A Landau-level droplet of ten spin-polarized fermions at L = 66 with V₁ and V₃ repulsion: bounds from smaller clusters

Ten spin-polarized fermions in the plane are restricted to one Landau level, with orbitals of angular momentum 0, 1, 2, … and total angular momentum L = 66, which leaves 653 states. A pair of relative angular momentum m (odd) has the energy V_m = 1 at m = 1, 0.5 at m = 3 and 0 beyond. Bound the least interaction energy E.

Bounds are rounded outwards (lower ones down, upper ones up), the certificate's constant down, and the first term of each S(x) up. Gaps come from the printed numbers.

The energy is Σ V_m n_m, where n_m ≥ 0 is the mean number of pairs with that m, so conditions on the n_m bound it from below. The m of the 45 pairs sum to 10/2 times the part of L that isn't in the centre of mass, so Σ m n_m ≤ 10·66/2 = 330, a mean m ≤ 22/3. That allows n₅ = 45, so it gives only E ≥ 0.

The guiding-centre structure factor at wave number √x is a mean square. Averaged over directions, that says S(x) = 5 exp(x/2) + Σ n_m L_m(x) ≥ 0, with Laguerre's L_m. With the first term rounded up, that optimum has S(0.7) ≈ 7.1 + 45·(−0.573) ≈ −18.7. Imposing it at 19 points up to x = 5 gives 8.81, at n₁ ≈ 7.09, n₃ ≈ 3.46, n₅ ≈ 19.06, n₉ ≈ 3.65, n₁₁ ≈ 2.56 and n₁₇ ≈ 9.20 (rounded afterwards). The rounded certificate is V_m ≥ 0.8192 − 0.0628 m + 0.237 L_m(0.5) + 0.61 L_m(0.6) + 0.0135 L_m(4) + 0.0197 L_m(5) for m = 1, 3, …, 65, so E ≥ 45·0.8192 − 0.0628·330 − 0.237·6.43 − 0.61·6.75 − 0.0135·36.95 − 0.0197·60.92 ≥ 8.79. The unrounded certificate, which isn't printed, proves the stronger 8.81.

Clusters give another bound. Let e_k(M) be the least energy of k particles with angular momentum M. Any k of the ten have the same energy per pair as the whole, and a mean internal M ≤ 66(k − 1)/9, so the lower convex hull of e_k over all M ≤ 66 bounds that energy. Only M near the mean are listed, but the hull also takes in the others, bounded by diagonalization or by the hull for k − 1.
k = 3, mean M ≤ 44/3: for M = 10 to 19, e₃ ≥ 0.5828, 0.5828, 0.1504, 0.1504, 0.1504, 0, 0, 0, 0, 0. The hull rests on M = 12 and 15, so E ≥ (45/3)·[(1/9)·0.1504 + (8/9)·0] ≥ 0.25.
k = 4, mean M ≤ 22: for M = 17 to 27, e₄ ≥ 1.3813, 0.9021, 0.9021, 0.8592, 0.8592, 0.3893, 0.3893, 0.3893, 0.3893, 0.1125, 0.1125. The hull rests on M = 22, so E ≥ (45/6)·0.3893 ≥ 2.91.
k = 5, mean M ≤ 88/3: for M = 25 to 34, e₅ ≥ 2.0899, 1.9569, 1.8348, 1.5963, 1.5963, 1.3372, 1.3372, 1.1421, 1.1247, 0.9767. The hull rests on M = 28 and 30, so E ≥ (45/10)·[(1/3)·1.5963 + (2/3)·1.3372] ≥ 6.40.

From above, the best single configuration, in the orbitals 2, 3, 4, 5, 6, 7, 8, 9, 10, 12, has n₁, n₃, …, n₁₅ ≈ 9.37, 5.90, 5.77, 5.54, 5.25, 4.54, 3.45, 2.42 and, from all its unrounded n_m, E ≤ 12.33. Diagonalization gives 7.51, 7.95, 7.90, 5.51, 3.87, 2.99, 2.54, 2.20 and E ≤ 11.49.
bound | largest matrix | E ≥ | gap/11.49 | time
pairs | 1 | 0.00 | 100% | –
pairs and S(x) | 1 | 8.81 | 23% | 90 ms
k = 3 | 30 | 0.25 | 98% | 20 ms
k = 4 | 136 | 2.91 | 75% | 30 ms
k = 5 | 918 | 6.40 | 44% | 0.7 s

For L = 63 to 68, the best of these methods, rerun at each L, put E in [9.75, 12.20], [9.44, 12.13], [9.13, 11.74], [8.81, 11.49], [8.50, 11.37], [8.21, 11.03].